Order of two Bloch levels at Γ in a body-centred tetragonal lattice with space group I4₁/acd

A particle in the infinite continuum has H = −∇² + V, with

V = C₁
C₁ = sin 2x cos y sin z + sin x sin 2y cos z

The coordinates are the phases bᵢ·r of the conventional cell's reciprocal basis, so ∇² = ∂x² + ∂y² + 1.5∂z², with energies in units of ħ²b₁²/2m. Reciprocal vectors G = (h, j, l) have integer entries with h + j + l even, and |G|² = h² + j² + 1.5l².

At Bloch vector k = (0, 0, 0), sector A is even under (x, y, z) → (−x, y, z + π) and (−y + π/2, x + π/2, −z + 3π/2), and odd under (y + π/2, x + π/2, z + π/2). Sector B is odd under (−x, y, z + π), (−y + 3π/2, −x + π/2, z + π/2) and (x, y + π, −z). Bound their lowest levels, E_A and E_B, and Δ = E_B − E_A.

Bounds and percentage ranges are rounded outwards (lower limits down, upper ones up). Percentages, and bounds on Δ for this V, come from the printed numbers.

Term by term V ≥ −(1×2) = −2, and subdividing the cell proves V ≥ v = −1.09.

Sector A has symmetrized waves of kinetic energy 2, 6, 6.5, …, of which nine are needed.

function | kinetic energy t | mean square
f₁ = cos x sin y | 2 | 1/4
f₂ = sin 2z | 6 | 1/2
f₃ = sin 2x cos y cos z + sin x sin 2y sin z | 6.5 | 1/4
f₄ = cos 3x sin y − cos x sin 3y | 10 | 1/2
f₅ = cos 2x sin 2z − cos 2y sin 2z | 10 | 1/2
f₆ = sin 3x sin 2y sin z − sin 2x cos 3y cos z | 14.5 | 1/4
f₇ = cos 3x sin 3y | 18 | 1/4
f₈ = cos 4x sin 2z + cos 4y sin 2z | 22 | 1/2
f₉ = cos 4x cos 2y sin 2z − cos 2x cos 4y sin 2z | 26 | 1/4

C₁f₁ = (1/4) f₃ + (1/4) f₆
Vf₁ = 0.25 f₃ + 0.25 f₆
C₁f₃ = (1/4) f₁ + (1/4) f₂ − (1/4) f₄ − (1/8) f₅ − (1/4) f₇ − (1/8) f₈ − (1/8) f₉
Vf₃ = 0.25 f₁ + 0.25 f₂ − 0.25 f₄ − 0.125 f₅ − 0.25 f₇ − 0.125 f₈ − 0.125 f₉

So f₁ has energy θ = 2, and squared couplings (after normalization) w₃ = 0.25² = 0.0625 and w₆ = 0.25² = 0.0625. Orthogonal to f₁ and f₃, H ≥ t + v ≥ 6 − 1.09 = 4.91. So E = 1.9804 is a lower bound if the Schur complement of H − E on f₁ and f₃ is nonnegative. Each other function lowers that by at most the product of its couplings over t + v − E, which leaves 1/4 × [[a, b], [b, c]], with
a = 0.0196 − 0.0625/11.4296 ≥ 0.01413
c = 4.5196 − 0.125/2.9296 − 0.15625/6.9296 − 0.0625/14.9296 − 0.03125/18.9296 − 0.015625/22.9296 ≥ 4.44786
b = 0.25
As a > 0 and ac ≥ b², E_A ≥ 1.9804. From above, f₁ + u f₃ has energy (2 + 0.5 u + 6.5 u²)/(1 + u²), and u = −0.055 gives E_A ≤ 1.9862.

Sector B starts at t = 2, 2.5, 6.5, …, of which eight are needed.

function | t | mean square
g₁ = sin x cos y | 2 | 1/4
g₂ = cos x sin z + sin y cos z | 2.5 | 1/2
g₃ = cos 2x sin y cos z − cos x cos 2y sin z | 6.5 | 1/4
g₄ = sin 3x cos y − sin x cos 3y | 10 | 1/2
g₅ = cos 3x sin z − sin 3y cos z | 10.5 | 1/2
g₆ = sin 2x sin 2y sin 2z | 14 | 1/8
g₇ = cos 3x cos 2y sin z + cos 2x sin 3y cos z | 14.5 | 1/4
g₈ = sin 3x cos y cos 2z + sin x cos 3y cos 2z | 16 | 1/4

C₁g₁ = (1/4) g₂ − (1/4) g₃ − (1/4) g₅ − (1/4) g₇
Vg₁ = 0.25 g₂ − 0.25 g₃ − 0.25 g₅ − 0.25 g₇
C₁g₂ = (1/2) g₁ + (1/4) g₄ + (1/2) g₆ − (1/4) g₈
Vg₂ = 0.5 g₁ + 0.25 g₄ + 0.5 g₆ − 0.25 g₈

Here θ = 2, and w₂ = 0.25²×2 = 0.125, w₃ = 0.25² = 0.0625, w₅ = 0.25²×2 = 0.125 and w₇ = 0.25² = 0.0625. Keeping g₁ and g₂, with E = 1.782 below 6.5 − 1.09:
a = 0.218 − 0.0625/3.628 − 0.125/7.628 − 0.0625/11.628 ≥ 0.179
c = 1.436 − 0.125/7.128 − 0.125/11.128 − 0.0625/13.128 ≥ 1.4024
b = 0.5
As a > 0 and ac ≥ b², E_B ≥ 1.782. From above, g₁ + u g₂ has energy (2 + u + 5 u²)/(1 + 2 u²), and u = −0.37 gives E_B ≤ 1.818.

So far −0.2042 ≤ Δ ≤ −0.1624, which already puts B lower. Now let P project on a sector's n functions of least kinetic energy, listed above or not. Ritz's upper bound ignores the rest. Schur's lower bound keeps the couplings to them, but lowers V to −1.09 among them. Aronszajn's lowers W = V + 1.09 ≥ 0 to WP(PWP)⁻¹PW, and also bounds the second level, which Temple's inequality needs.

sector | n | Ritz (upper) | Schur | Aronszajn | Temple | (upper − best lower)/splitting | time
A | 1 | 2.000 | 1.976 | 1.976 | 1.957 | 12% | 4 ms
A | 3 | 1.9861 | 1.9805 | 1.9805 | 1.9695 | 2.9% | 3 ms
A | 7 | 1.981009 | 1.980982 | 1.980983 | 1.980889 | 0.013% | 3 ms
A | 17 | 1.9809854 | 1.9809841 | 1.9809841 | 1.9809753 | 0.00067% | 4 ms
B | 1 | 2.00 | 1.23 | 1.33 | −0.59 | 347% | 3 ms
B | 3 | 1.807 | 1.785 | 1.786 | 1.592 | 11% | 3 ms
B | 8 | 1.78848 | 1.78777 | 1.78778 | 1.77769 | 0.36% | 3 ms
B | 19 | 1.7878306 | 1.7878263 | 1.7878264 | 1.7876885 | 0.0022% | 4 ms
B | 44 | 1.78782654 | 1.78782652 | 1.78782652 | 1.78782646 | 1.0×10⁻⁵% | 6 ms

Hence −0.19315888 ≤ Δ ≤ −0.19315756, and B is lower. Among all the levels at this k (uncertified), E_A is band 5 and E_B is band 2.

First-order perturbation theory gives Δ = 0, missing the splitting. Second order gives 2 − 0.0625/4.5 − 0.0625/12.5 ≈ 1.981111 for A, which is provably too high, by 0.065% to 0.066% of |Δ|. For B it gives 2 − 0.125/0.5 − 0.0625/4.5 − 0.125/8.5 − 0.0625/12.5 ≈ 1.716405, which is provably too low, by about 37% of |Δ|.

With λV in place of V, the two unrounded second-order sums predict Δ ≈ −0.2647 λ².

λ | predicted | certified Δ
−1 | −0.265 | [−0.194, −0.193]
0.25 | −0.0165 | [−0.0161, −0.0160]
0.5 | −0.0662 | [−0.0594, −0.0593]
1 | −0.265 | [−0.194, −0.193]
2 | −1.06 | [−0.527, −0.526]
4 | −4.24 | [−1.22, −1.21]